Two-sided bounds on the three lowest ³S levels of Al¹¹⁺

Two electrons move in continuous space around a fixed nucleus of charge 13. In atomic units,
H = p₁²/2 + p₂²/2 − 13/r₁ − 13/r₂ + 1/r₁₂.
The ³S sector has L = 0, even parity and antisymmetry in the positions of 1 and 2. Its continuum starts at E∞ = −84.5, the 1s energy of Al¹²⁺. Enclose its lowest levels E₁ ≤ E₂ ≤ E₃, relative to the binding energies Bₖ = E∞ − Eₖ.

Bounds and the final ranges are rounded outwards (lower ends down, upper ends up). Gaps, shortfalls and percentages in the text come from the printed numbers, unless stated otherwise.

Dropping the repulsion. Removing the positive term 1/r₁₂ lowers every level and leaves the hydrogenic energies −84.5/n₁² − 84.5/n₂², of which those with both particles above 1s lie in the continuum. So E₁ ≥ −105.625 (1s2s), E₂ ≥ −93.889 (1s3s), E₃ ≥ −89.782 (1s4s) and E₄ ≥ −87.880 (1s5s). These products are antisymmetrized. The radial functions begin 1s ∝ exp(−13r), 2s ∝ (1 − 6.5r) exp(−6.5r), 3s ∝ (1 − (26/3)r + 12.5r²) exp(−(13/3)r), 4s ∝ (1 − 9.75r + 21.1r² − 11.4r³) exp(−3.25r) and 5s ∝ (1 − 10.4r + 27.04r² − 23.4r³ + 6.09r⁴) exp(−2.6r).

Bazley's projection. Part of the repulsion can be put back: summed over the lowest j of these states, Cauchy–Schwarz gives 1/r₁₂ ≥ Σ |m⟩(D⁻¹)ₘₙ⟨n| with Dₘₙ = ⟨m|r₁₂|n⟩. For 1s2s, 1s3s, 1s4s and 1s5s,
D ≈ [0.482, −0.137, −0.0571, −0.0344; −0.137, 1.05, −0.289, −0.119; −0.0571, −0.289, 1.85, −0.491; −0.0344, −0.119, −0.491, 2.89],
D⁻¹ ≈ [2.19, 0.330, 0.136, 0.0627; 0.330, 1.06, 0.197, 0.0810; 0.136, 0.197, 0.605, 0.113; 0.0627, 0.0810, 0.113, 0.369],
whose diagonal keeps 90%, 87%, 84% and 78% of their mean repulsions 2.44, 1.22, 0.719 and 0.472. Adding such a matrix, unrounded, to the j energies and diagonalizing gives the bounds below, for some of the j tried. States left out keep their energies, and are named in brackets where they set a bound.
j | up to | E₁ ≥ | E₂ ≥ | E₃ ≥ | E₄ ≥
1 | 1s2s | −103.549 | −93.889 (1s3s) | −89.782 (1s4s) | −87.880 (1s5s)
2 | 1s3s | −103.477 | −92.890 | −89.782 (1s4s) | −87.880 (1s5s)
3 | 1s4s | −103.456 | −92.844 | −89.201 | −87.880 (1s5s)
4 | 1s5s | −103.447 | −92.829 | −89.172 | −87.501
5 | 1s6s | −103.442 | −92.822 | −89.162 | −87.482
13 | 1s14s | −103.432 | −92.810 | −89.149 | −87.466

Temple and Lehmann. Take the bound on E₄, rounded down, as ρ = −87.47. No level lies between E₃ and ρ, so (H − E₃)(H + 87.47) ≥ 0. Any ψ with ⟨H⟩ < −87.47 and variance σ² then gives E₃ ≥ ⟨H⟩ − σ²/(−87.47 − ⟨H⟩). Temple's bound uses the third Rayleigh–Ritz function, and Lehmann's the function that maximizes the right-hand side, among
ψ = P(Ω) exp(−13r₁ − 3r₂) + P(Ω − 2) exp(−15r₁ − 15r₂) − (1 ↔ 2),
where each P(n) is any polynomial of degree n in r₁, r₂, r₁₂ (absent for n < 0). For φ = exp(−13r₁ − 3r₂), with θᵢ the angle at particle i,
Hφ/φ ≈ −89 − 10/r₂ + 1/r₁₂,
[H, r₁₂]φ/φ ≈ −2/r₁₂ + 13 cos θ₁ + 3 cos θ₂,
so a factor 1 + 0.5r₁₂ cancels φ's pole at r₁₂ = 0. In ψ the exchange term adds a node there, which changes that factor to 1 + 0.25r₁₂. The table gives the Ritz upper bound, that function's variance, the two lower bounds, and the gap from Lehmann to Ritz.
Ω | terms | Ritz | σ² | Temple | Lehmann | gap/B₃ | seconds
1 | 4 | −0.6 | 4440 | – | – | – | 0.02
2 | 10 | −83.1 | 1590 | – | – | – | 0.02
3 | 21 | −89.0827 | 0.166 | −89.19 | −89.0887 | 0.0013 | 0.06
4 | 38 | −89.08381 | 0.00413 | −89.0864 | −89.08451 | 1.5e-4 | 0.1
5 | 63 | −89.08382 | 7.63e-4 | −89.08430 | −89.08397 | 3.3e-5 | 0.3
7 | 142 | −89.0838238 | 9.75e-6 | −89.0838299 | −89.0838257 | 4.1e-7 | 1
9 | 270 | −89.0838238097 | 1.42e-7 | −89.083823898 | −89.083823850 | 8.8e-9 | 6
Up to Ω = 2 the Ritz value exceeds −87.47, so no lower bound is given. At Ω = 3, by the unrounded values, Lehmann gives up about 5.7e-4 in ⟨H⟩ to cut σ² from 0.166 to 0.0104. Interval arithmetic certifies −89.083823850 ≤ E₃ ≤ −89.0838238097, and the upper bound gives the scale B₃ ≈ 4.584.

A certificate of 10 terms:
ψ = (1 − 10.03r₂ − 0.1157r₁₂ + 21.7r₂² + 0.1659r₁₂² − 12.13r₂³ − 0.08645r₁₂³ + 0.5856r₂⁴ + 0.01855r₂r₁₂³) exp(−13r₁ − 3r₂) + (1.006r₂r₁₂) exp(−15r₁ − 15r₂) − (1 ↔ 2)
has ⟨H⟩ ≈ −89.08363 and σ² ≈ 0.00679. Subtracting 0.00679/1.61363 gives E₃ ≥ −89.0879, which is 8.9e-4 B₃ short of the upper bound. Refitting without each term in turn, with unrounded coefficients, multiplies the shortfall by 100, 120, 4.1, 85, 2.6, 36, 1.7, 2.2, 1.2, 1.6.

Where the slack in E₃ is. By quadrature, each range of the larger distance holds these shares of the Ritz function's probability and variance:
max(r₁, r₂) | probability at Ω = 5 | σ² at Ω = 3 | σ² at Ω = 5
below 0.04 | < 0.1% | 9.1% | 1.1%
0.04 to 0.3 | 1.7% | 75.2% | 70.6%
0.3 to 2 | 45.5% | 14.1% | 25.4%
2 to 5 | 52.8% | 1.6% | 2.9%
above 5 | < 0.1% | < 0.1% | < 0.1%

Level 2. The lower bound on E₃, rounded down, now serves as ρ = −89.09, with
ψ = P(Ω) exp(−13r₁ − 5.2r₂) + P(Ω − 2) exp(−15r₁ − 15r₂) − (1 ↔ 2). Its first term has Hφ/φ ≈ −98.02 − 7.8/r₂ + 1/r₁₂.
Ω | terms | Ritz | σ² | Temple | Lehmann | gap/B₂ | seconds
1 | 4 | −76.4 | 4120 | – | – | – | 0.02
2 | 10 | −92.07 | 76.7 | −118 | −96.2 | 0.50 | 0.03
3 | 21 | −92.672 | 6.83 | −94.6 | −92.734 | 0.0076 | 0.08
4 | 38 | −92.7020 | 0.366 | −92.81 | −92.7038 | 2.2e-4 | 0.2
5 | 63 | −92.703006 | 0.00999 | −92.7058 | −92.703046 | 4.9e-6 | 0.5
7 | 142 | −92.70302688 | 5.70e-6 | −92.7030285 | −92.70302721 | 4.0e-8 | 2
Up to Ω = 1 the Ritz value exceeds −89.09, so no lower bound is given. At Ω = 2, by the unrounded values, Lehmann gives up about 0.26 in ⟨H⟩ to cut σ² from 76.7 to 11.9. So −92.70302721 ≤ E₂ ≤ −92.70302688, and the upper bound gives the scale B₂ ≈ 8.203.

A certificate of 9 terms:
ψ = (1 − 7.8r₂ − 0.16r₁₂ + 6.9r₂² + 0.15r₁r₂ − 0.16r₁r₁₂ + 0.14r₁₂² + 12r₂⁴) exp(−13r₁ − 5.2r₂) + (1.2r₂r₁₂) exp(−15r₁ − 15r₂) − (1 ↔ 2)
has ⟨H⟩ ≈ −92.68687 and σ² ≈ 0.0746. Subtracting 0.0746/3.59687 gives E₂ ≥ −92.7077, which is 5.7e-4 B₂ short of the upper bound. Refitted without each term in turn, the shortfall grows by factors of 160, 200, 4.9, 56, 1.3, 1.3, 3.4, 920, 1.9.

What mattered for E₂. With the space at Ω = 5 restricted in one way at a time, the unrounded bounds lie this far from the unrounded Ritz value at Ω = 7, in units of B₂:
restriction | terms | Ritz above | Lehmann below
full space | 63 | 2.5e-6 | 2.3e-6
without exp(−15r₁ − 15r₂) | 56 | 1.0e-5 | 9.5e-6
no r₁₂ in P | 25 | 5.9e-5 | 0.0028
even powers of r₁₂ in P | 39 | 8.0e-6 | 7.9e-4
P linear in r₁₂ | 42 | 3.2e-6 | 1.1e-4
P quadratic in r₁₂ | 53 | 2.5e-6 | 9.2e-6
exact cusps for each exponential | 42 | 1.2e-5 | 1.1e-5

Level 1. The lower bound on E₂, rounded down, now serves as ρ = −92.8, with
ψ = P(Ω) exp(−13r₁ − 7.8r₂) + P(Ω − 2) exp(−15r₁ − 15r₂) − (1 ↔ 2). Its first term has Hφ/φ ≈ −114.92 − 5.2/r₂ + 1/r₁₂.
Ω | terms | Ritz | σ² | Temple | Lehmann | gap/B₁ | seconds
0 | 1 | −88 | 4620 | – | – | – | 0.01
1 | 4 | −102.7 | 111 | −114 | −104.7 | 0.11 | 0.01
2 | 10 | −103.210 | 5.80 | −103.77 | −103.255 | 0.0024 | 0.02
3 | 21 | −103.22942 | 0.172 | −103.246 | −103.23003 | 3.3e-5 | 0.07
5 | 63 | −103.2297327 | 9.39e-5 | −103.2297418 | −103.2297351 | 1.3e-7 | 0.5
Up to Ω = 0 the Ritz value exceeds −92.8, so no lower bound is given. At Ω = 2, by the unrounded values, Lehmann gives up about 0.046 in ⟨H⟩ to cut σ² from 5.80 to 0.943. So −103.2297351 ≤ E₁ ≤ −103.2297327, and the upper bound gives the scale B₁ ≈ 18.73.

A certificate of 8 terms:
ψ = (1 − 5.34r₂ − 0.168r₁ + 0.747r₁r₂ − 0.683r₂r₁₂ − 0.579r₁r₁₂ + 0.243r₁₂² − 11.8r₂³) exp(−13r₁ − 7.8r₂) − (1 ↔ 2)
has ⟨H⟩ ≈ −103.22593 and σ² ≈ 0.0576. Subtracting 0.0576/10.42593 gives E₁ ≥ −103.2315, which is 9.4e-5 B₁ short of the upper bound. Refitted without each term in turn, the shortfall grows by factors of 78, 260, 1.4, 2.7, 9.0, 4.1, 3.4, 380.

Uncertified moments of three trial functions for E₁, where a cusp is the mean logarithmic slope of ψ at contact:
function | Ritz, Ω = 2 | Lehmann, Ω = 2 | Ritz, Ω = 5
⟨r₁⟩ = ⟨r₂⟩ | 0.2950 | 0.2861 | 0.2988
⟨r₁₂⟩ | 0.4945 | 0.4775 | 0.5017
⟨1/r₁₂⟩ | 2.365 | 2.445 | 2.347
cusp in r₁ (Kato's value: −13) | −12.94 | −13.00 | −13.00

Larger spaces. Extra terms can go into a higher degree, or into tighter exponentials. With each ρ unchanged:
level | added to ψ | Ω | terms | Ritz | Lehmann | gap/Bₖ | seconds
E₁ | none | 11 | 459 | −103.22973282446 | −103.22973282501 | 2.9e-11 | 20
E₁ | P(Ω − 3) exp(−45r₁ − 45r₂) | 11 | 529 | −103.229732824469 | −103.229732824498 | 1.5e-12 | 30
E₁ | P(Ω − 3) exp(−45r₁ − 45r₂) + P(Ω − 4) exp(−140r₁ − 140r₂) | 12 | 745 | −103.2297328244690 | −103.2297328244733 | 2.3e-13 | 90
E₂ | none | 11 | 459 | −92.7030268927 | −92.7030268944 | 2.1e-10 | 20
E₂ | P(Ω − 3) exp(−45r₁ − 45r₂) | 11 | 529 | −92.703026892796 | −92.703026892886 | 1.1e-11 | 20
E₂ | P(Ω − 3) exp(−45r₁ − 45r₂) + P(Ω − 4) exp(−140r₁ − 140r₂) | 12 | 745 | −92.703026892797 | −92.703026892811 | 1.7e-12 | 60
E₃ | none | 11 | 459 | −89.0838238097 | −89.0838238139 | 9.2e-10 | 30
E₃ | P(Ω − 3) exp(−45r₁ − 45r₂) | 11 | 529 | −89.08382380978 | −89.08382381006 | 6.1e-11 | 40
E₃ | P(Ω − 3) exp(−45r₁ − 45r₂) + P(Ω − 4) exp(−140r₁ − 140r₂) | 12 | 745 | −89.083823809784 | −89.083823809827 | 9.4e-12 | 90
Each level's first gap divided by its second is 19 for E₁, 19 for E₂ and 15 for E₃. The best bounds are −103.2297328244733 ≤ E₁ ≤ −103.2297328244690, −92.703026892811 ≤ E₂ ≤ −92.703026892797 and −89.083823809827 ≤ E₃ ≤ −89.083823809784.

Bazley's slack. At j = 13, with an eigenvector of about 0.999 1s2s − 0.033 1s3s − 0.011 1s4s − 0.0053 1s5s + …, the bound E₁ ≥ −103.432 falls short of the best upper bound by 0.011 B₁. By the unrounded bounds, adding the single state 2s3s recovers 0.0045% of the shortfall and 2p3p 1.3%. These gains needn't add, and these states together recover 1.3%.

What follows. Far out, the outer electron feels −12/r, so B = 72/ν² defines an effective quantum number ν. One unit of energy is about 27.211 eV, and the approximate values come from the lower ends. The last 3 columns show how far each lower bound falls short of the best upper one, divided by that level's scale.
k | Bₖ | ≈ Bₖ in eV | ν | no repulsion | Bazley | Lehmann
1 | 18.7297328244690 to 18.7297328244733 | 510 | 1.960 to 1.961 | 0.13 | 0.011 | 2.3e-13
2 | 8.203026892797 to 8.203026892811 | 223 | 2.962 to 2.963 | 0.14 | 0.013 | 1.7e-12
3 | 4.583823809784 to 4.583823809827 | 125 | 3.963 to 3.964 | 0.15 | 0.014 | 9.4e-12
A separate calculation by the same method puts the ¹S ground state between −161.0320030260653 and −161.0320030260579, so in this nonrelativistic model E₁ lies 57.8022702015846 to 57.8022702015963 above it, or about 1573 eV.